The order of the low levels of two electrons on charges 5/2 and 1/2 at R = 3 bohr

Two electrons move in the continuum around fixed point charges: X(1) and X(2) are a distance R apart, where R = 3. In atomic units Ĥ = h₁ + h₂ + 1/r₁₂, with h = −∇²/2 − (5/2)/r_X(1) − (1/2)/r_X(2). Energies omit the Coulomb energy among the centres, (5/4)/3 ≈ 0.417. The point group is C∞v, of whose rotations about the z axis only multiples of 45° are used to sort the states. Levels are numbered 1¹Σ⁺, 2¹Σ⁺, … in each sector. How much of their order can be proved?

Bounds are rounded outwards (lower ones down, upper ones up). Gaps come from the printed numbers.

The states of h below −0.23 are counted by the eigenvalues above 1 of its Birman–Schwinger kernel. Expanding that in 1300 Sturmians, with a bound on the rest, shows that eigenvalue number 31 is at most 0.921, so there are only 30: 10×σ + 6×π + 3×δ + φ. Gaussian orbitals |i⟩ approximate those, and 6×σ + 3×π + δ more allow for correlation. Bounds on their residuals prove h ≥ Σ eᵢ|i⟩⟨i| − 0.23(1 − P), where P projects on all 44. These are the main ones used below, with their radius about the centre of charge, their mean inverse distance from each kind of centre (which shows where they sit) and their e:

orbital | √⟨r²⟩ | ⟨1/r_X(1)⟩ | ⟨1/r_X(2)⟩ | e
1σ | 0.851 | 2.50 | 0.33 | −3.2921
2σ | 2.14 | 0.59 | 0.59 | −1.0431
1π | 2.17 | 0.63 | 0.31 | −0.9338
3σ | 2.65 | 0.64 | 0.24 | −0.8980
4σ | 3.5 | 0.39 | 0.59 | −0.5882
5σ | 4.7 | 0.29 | 0.28 | −0.4734

Without repulsion a configuration has its bare energy, the sum of its e. A state with an electron outside P is only known to lie above −3.2921 − 0.23 = −3.5221, a ceiling on every bound from these orbitals. Bazley's projection restores part of the repulsion: by Cauchy–Schwarz, 1/r₁₂ is at least the operator that is (Q r₁₂ Q)⁻¹ on a set Q of configurations and 0 elsewhere, so that replacement lowers every level. Here Q holds all 1936 products, and the true Ĥ in the same space gives upper bounds (12 s). Each gap is relative to the level's distance below the one-electron ion at −3.292.

level | leading configuration (uncertified) | its bare energy | lower | upper | gap
1¹Σ⁺ | (1σ)² 95% | −3.2921 − 3.2921 = −6.5842 | −5.244 | −5.170 | 3.9%
1³Σ⁺ | 1σ 2σ 87% | −3.2921 − 1.0431 = −4.3352 | −3.892 | −3.889 | 0.50%
2¹Σ⁺ | 1σ 2σ 80% | −3.2921 − 1.0431 = −4.3352 | −3.859 | −3.852 | 1.3%
2³Σ⁺ | 1σ 3σ 84% | −3.2921 − 0.8980 = −4.1901 | −3.734 | −3.730 | 0.91%
1³Π | 1σ 1π 83% | −3.2921 − 0.9338 = −4.2259 | −3.732 | −3.728 | 0.92%
1¹Π | 1σ 1π 75% | −3.2921 − 0.9338 = −4.2259 | −3.708 | −3.702 | 1.5%
3¹Σ⁺ | 1σ 3σ 73% | −3.2921 − 0.8980 = −4.1901 | −3.698 | −3.690 | 2.0%
3³Σ⁺ | 1σ 4σ 61% | −3.2921 − 0.5882 = −3.8803 | −3.561 | −3.556 | 1.9%
4¹Σ⁺ | 1σ 4σ 56% | −3.2921 − 0.5882 = −3.8803 | −3.546 | −3.540 | 2.4%
4³Σ⁺ | 1σ 5σ 71% | −3.2921 − 0.4734 = −3.7655 | −3.532 | −3.528 | 1.7%
5¹Σ⁺ | 1σ 5σ 67% | −3.2921 − 0.4734 = −3.7655 | −3.528 | −3.524 | 1.7%

The same calculation puts every other level at −3.523 or above, so exactly 5·1 + 1·2 + 4·3 + 1·6 = 25 states lie lower, counting each level's spin and spatial degeneracy. The proved order is 1¹Σ⁺ < 1³Σ⁺ < 2¹Σ⁺ < {2³Σ⁺, 1³Π} < 1¹Π < 3¹Σ⁺ < 3³Σ⁺ < 4¹Σ⁺ < {4³Σ⁺, 5¹Σ⁺}, with overlapping enclosures in braces. Repulsion puts 2³Σ⁺ below 1¹Π, although 1σ 3σ starts 0.0358 above 1σ 1π.

Separate Temple–Lehmann bounds with correlated Gaussians narrow 1¹Σ⁺ to [−5.17607012, −5.17606617], 1³Σ⁺ to [−3.8901959, −3.8900992], 2¹Σ⁺ to [−3.85329, −3.85318], 1³Π to [−3.728798, −3.728672] and 3¹Σ⁺ to [−3.69146, −3.69125]. That sharpens the order to 1¹Σ⁺ < 1³Σ⁺ < 2¹Σ⁺ < 2³Σ⁺ < 1³Π < 1¹Π < 3¹Σ⁺ < 3³Σ⁺ < 4¹Σ⁺ < {4³Σ⁺, 5¹Σ⁺}.

Where one configuration makes up at least half of both a triplet and a singlet of the same symmetry, the best of these enclosures test Hund's rule. The means are those of the pure configuration in each spin:

configuration | levels | ⟨r₁₂⟩ | ⟨1/r₁₂⟩ | singlet − triplet | lower level
1σ 2σ | 1³Σ⁺, 2¹Σ⁺ | 2.36, 2.29 | 0.507, 0.591 | [0.0368092, 0.0370159] | triplet
1σ 3σ | 2³Σ⁺, 3¹Σ⁺ | 2.33, 2.26 | 0.514, 0.619 | [0.03854, 0.04275] | triplet
1σ 1π | 1³Π, 1¹Π | 2.12, 2.00 | 0.572, 0.660 | [0.020672, 0.026798] | triplet
1σ 4σ | 3³Σ⁺, 4¹Σ⁺ | 3.54, 3.51 | 0.359, 0.393 | [0.010, 0.021] | triplet
1σ 5σ | 4³Σ⁺, 5¹Σ⁺ | 4.54, 4.53 | 0.271, 0.287 | [0.000, 0.008] | undecided